Certified correlations of a spin-½ Heisenberg strip with six sites and one octagon per cell

Each cell n ∈ ℤ has spins aₙ, bₙ, cₙ, dₙ, fₙ and gₙ of length ½ (ħ = 1), and

H = Σₙ [aₙ·bₙ + aₙ·cₙ + bₙ·dₙ + fₙ·aₙ₊₁ + gₙ·bₙ₊₁ + cₙ·fₙ + dₙ·gₙ].

Bound the mean of O = cₙ·fₙ, averaged over n, in every ground state, and then other correlations.

Bounds, including those on probabilities, are rounded outwards (lower ones down, upper ones up). Widths and probabilities come from the printed bounds.

The spectrum of O runs from −0.75 to 0.25. A matrix-product state of bond dimension χ = 48 has energy at most U = −2.8503 per cell. A ground state of H is a trial state for H + tΣₙO, so if that operator's energy is at least L(t), then t⟨O⟩ ≥ L(t) − U.

For t = −1, that operator is the sum of the translates of

K = a₂·b₂ + a₂·c₂ + 0.46 b₁·d₁ + 0.54 b₂·d₂ + f₁·a₂ + g₁·b₂ + d₁·g₁.

The cluster also holds c₁, which this operator leaves free but the sectors count. The lowest sectors of K begin at −2.574 for total spin ½, −2.502 for 3/2 and −2.069 for 5/2. So ⟨O⟩ ≤ (−2.574 + 2.8503)/(−1) ≤ −0.276.

Averaged over translations, any state's density matrix on the consecutive sites b₁, c₁, d₁, f₁, g₁, a₂, b₂, c₂, d₂, f₂, g₂ (written b₁…g₂) has equal marginals on its first and last five spins. Minimizing the energy over all such matrices, at round values of t picked with hindsight from the optimization below, gives:

t | L(t) | ⟨O⟩
−2 | −2.667 | ≤ −0.091
−1 | −2.514 | ≤ −0.336
−0.5 | −2.705 | ≤ −0.290
0.5 | −3.215 | ≥ −0.730
1 | −3.519 | ≥ −0.669
2 | −4.185 | ≥ −0.668

With t optimized for each side, and shown rounded, the interval closes as follows. Each row rests on separate certificates, which are not printed. At infinite t, H drops out, which leaves a bound on O alone, such as an end of its spectrum. Widths are fractions of the operator's spectral range.

best cluster tried of each length, by L(0) | L(0) | best t (lower, upper) | ⟨O⟩ | width | time
c₁…d₂ | −3.298 | ∞, −1.02 | −0.75 to −0.148 | 60% | 0.1 s
b₁…d₂ | −3.106 | ∞, −0.982 | −0.75 to −0.317 | 43% | 0.2 s
b₁…f₂ | −2.946 | 1.49, −0.95749 | −0.670 to −0.327 | 34% | 0.7 s
b₁…g₂ | −2.941 | 1.41, −0.9785 | −0.663 to −0.337 | 33% | 3 s

Without any U, b₁…g₂ allows −0.75 to 0.25; with U = −1.74999 (χ = 1), −0.75 to 0.25; with U = −2.307 (χ = 2), −0.75 to 0.178; with U = −2.775 (χ = 4), −0.704 to −0.263; with U = −2.827 (χ = 8), −0.678 to −0.314.

The same method bounds other means. The last two columns, from the density matrix that gives L(0) and from the trial state, are uncertified.

operator | spectral range | proved on b₁…g₂ | width | at L(0) | trial state
aₙ·bₙ | 1 | −0.534 to −0.053 | 48% | −0.298 | −0.363
aₙ·cₙ | 1 | −0.571 to −0.204 | 37% | −0.405 | −0.360
cₙ·fₙ | 1 | −0.663 to −0.337 | 33% | −0.512 | −0.523
bₙ·cₙ | 1 | −0.018 to 0.235 | 25% | 0.147 | 0.160
cₙ·dₙ | 1 | −0.325 to 0.062 | 39% | −0.122 | −0.144
dₙ·fₙ | 1 | −0.074 to 0.217 | 29% | 0.107 | 0.127
bₙ·fₙ | 1 | −0.336 to 0.046 | 38% | −0.138 | −0.153
gₙ·cₙ₊₁ | 1 | −0.325 to 0.069 | 39% | −0.121 | −0.111
aₙ·fₙ | 1 | 0.062 to 0.25 | 19% | 0.205 | 0.184

These averages over n have consequences. The spins cₙ and fₙ are entangled for at least some n, as −0.337 < −0.25, the limit for separable states, and form a singlet with mean probability 58.7 to 91.3%. The signs of ⟨bₙ·cₙ⟩, ⟨cₙ·dₙ⟩, ⟨dₙ·fₙ⟩, ⟨bₙ·fₙ⟩ and ⟨gₙ·cₙ₊₁⟩ stay open.